Beyond T2 with three-electron density matrices: isocyanoketene (C₃HNO), (6e, 6o)

The model geometry is planar Cs, with these bond lengths in Å: C1–O 1.16; C1–C2 1.30; C2–N 1.36; C3–N 1.16; C2–H 1.09. Angles: O–C1–C2 180°, C2–N–C3 180°, N–C2–C1 124°, H–C2–C1 120°. H is the Coulomb Hamiltonian of 6 electrons in the 6 natural orbitals of a ¹A′ CASSCF/cc-pVDZ solution, with 14 inner orbitals (12 a′, 2 a″) kept full. This finite model is defined by its integrals in double precision, and its lower bounds say nothing about the continuum.

Orbitals (Cs labels; main atomic weights):
1 (a′): σ(C1–O); O 2p 64%, C1 2p 22%
2 (a″): π(C1–O); O 2p 83%, C1 2p 10%
3 (a′): in-plane π(C1–O); O 2p 68%, C1 2p 30%
4 (a′): in-plane π*(C1–O); C1 2p 60%, O 2p 28%
5 (a″): π*(C1–O, C1–C2); C1 2p 42%, C2 2p 18%, non-valence 26%
6 (a′): σ*(C1–O); C1 2s 32%, O 2p 21%, C1 2p 20%, non-valence 13%

The determinant Φ with occupations |222000⟩ lies at −243.4287 hartree. E is H's lowest singlet eigenvalue, in millihartree (mEh) from there, and −E will be called the correlation energy. How much of the gap that the two-electron conditions leave do the four three-electron conditions close, and which of them matter?

Energy bounds are rounded outwards (lower ones down, upper ones up). The gaps and percentages that follow come from the printed numbers, except the last sentence's shares, which are rounded to add up to 100%.

⟨H⟩ is linear in the one- and two-electron density matrices (the moments), so its minimum under conditions that every state obeys is a lower bound, here certified in interval arithmetic. The minimizing moments are called the optimum. With annihilators a, occupations n = a†a and their total N, ⟨B†B⟩ ≥ 0 for any linear combination B of monomials aa (D), a†a† (Q) or a†a (G). For aaa (T1) or a†aa (T2), the three-electron terms cancel in ⟨B†B + BB†⟩ ≥ 0. The moments are spin-invariant, and obey the sum rules ⟨X(N − 6)⟩ = ⟨XS_z⟩ = 0 for X = 1 or a†a.

Full CI (95 ¹A′ functions) gives a state Ψ with the leading weights |222000⟩ 0.951, |220200⟩ 0.014, |211110⟩ 0.011, |121101⟩ 0.0078, |202020⟩ 0.0054, |112011⟩ 0.0053. Ψ proves E ≤ −119.4571 and is numerically exact, so a lower bound's gap to that is its own slack. With two-electron moments alone:
conditions | E ≥ | gap | gap over −E | seconds
DQG | −122.81 | 3.3529 | 2.8% | 0.08
DQG+T1 | −121.91 | 2.4529 | 2.1% | 0.2
DQG+T1+T2 | −119.914 | 0.4569 | 0.38% | 0.7

T1 and T2 each ask only that a sum of two squares be positive. With three-electron moments as further unknowns, each square can be held positive alone: ⟨B†B⟩ ≥ 0 for B of type aaa (D3) and a†a†a† (Q3), which add up to T1, and a†aa (E3) and a†a†a (F3), which add up to T2. The sum rules, now also with X = a†a†aa, tie the 20 electron triples to the 15 pairs. The unknowns grow from 204 to 1,579, and the new conditions are matrices of these sizes, by spatial symmetry.
operators | a′ | a″
D3, Q3, spin 1/2 | 36 | 34
D3, Q3, spin 3/2 | 8 | 12
E3, F3, spin 1/2 | 112 | 104
E3, F3, spin 3/2 | 44 | 46

Each line below adds some of them to DQG+T1+T2. An eigenvalue is the least value of a condition's mean square over B with coefficients of norm 1, and the last column has those below −10⁻⁵ of the conditions left out, at the optimum found. That optimum is uncertified. Its three-electron moments do not enter ⟨H⟩ and need not be unique, so one violated inequality can sometimes be mended at no cost, even where the whole condition cannot.
added | E ≥ | gap over −E | share of the DQG+T1+T2 gap closed | seconds | eigenvalues
D3 and Q3 | −119.914 | 0.38% | 0% | 4.6 | E3 −0.0048, F3 −0.0051
E3 | −119.4789 | 0.018% | 95% | 6.3 | Q3 −0.00002, F3 −0.00006
F3 | −119.4802 | 0.019% | 95% | 5.7 | D3 −0.00003, E3 −0.00006
E3 and F3 | −119.4675 | 0.0087% | 98% | 6.8 | –
all four | −119.4674 | 0.0086% | 98% | 7.6 | –

With D3 and Q3, the optimum violates F3, for example on orbitals 1 [σ(C1–O)], 2 [π(C1–O)], 3 [in-plane π(C1–O)], 5 [π*(C1–O, C1–C2)] and 6 [σ*(C1–O)]. Take B₁ = a†₁↑a†₃↑a₅↓ and B₂ = a†₂↑a†₃↑a₆↓.
rounded mean of | Ψ | optimum
B₁†B₁ = (1−n₁↑)(1−n₃↑)n₅↓ = n₅↓ − n₁↑n₅↓ − n₃↑n₅↓ + n₁↑n₃↑n₅↓ | 0.00024 | 0.00006
B₂†B₂ = (1−n₂↑)(1−n₃↑)n₆↓ | 0.00026 | 0.00006
B₁†B₂ = −(1−n₃↑)a†₂↑a†₅↓a₆↓a₁↑ | 0.00004 | 0.00012
In the last column the cross term's size exceeds the Cauchy–Schwarz limit √(0.00006×0.00006) = 0.00006. For B = B₁ − B₂, ⟨B†B⟩ = 0.00006 + 0.00006 − 2×0.00012 = −0.00012, against 0.00042 in Ψ. T2 lets this pass, because the optimum's ⟨BB†⟩ is about 1.9, which makes up for it. Imposing this 2×2 block alone gains next to nothing.

The optima can be compared with Ψ. In this selection, n with no arrow counts both spins, and S is an orbital's spin.
rounded mean of | Ψ | all four | DQG+T1+T2 | DQG
n₁ | 1.979 | 1.979 | 1.979 | 1.977
n₂ | 1.970 | 1.970 | 1.969 | 1.968
n₃ | 1.951 | 1.951 | 1.950 | 1.947
n₄ | 0.049 | 0.049 | 0.050 | 0.054
n₅ | 0.030 | 0.030 | 0.031 | 0.032
n₆ | 0.021 | 0.021 | 0.022 | 0.023
a†₄↑a†₄↓a₃↓a₃↑ | −0.117 | −0.117 | −0.117 | −0.124
a†₅↑a†₅↓a₂↓a₂↑ | −0.075 | −0.075 | −0.076 | −0.080
a†₆↑a†₆↓a₁↓a₁↑ | −0.057 | −0.057 | −0.057 | −0.058
S₃·S₄ | −0.013 | −0.013 | −0.013 | −0.012
S₂·S₅ | −0.012 | −0.012 | −0.011 | −0.011

So −119.4674 ≤ E ≤ −119.4571. The three-electron conditions divide the gap by about 0.4569/0.0103 = 44, for 11 times the run time. What is left is the sum of the certificate's squares in Ψ. In the one found, before rounding, F3 holds 57%, E3 holds 41% and the others 2%.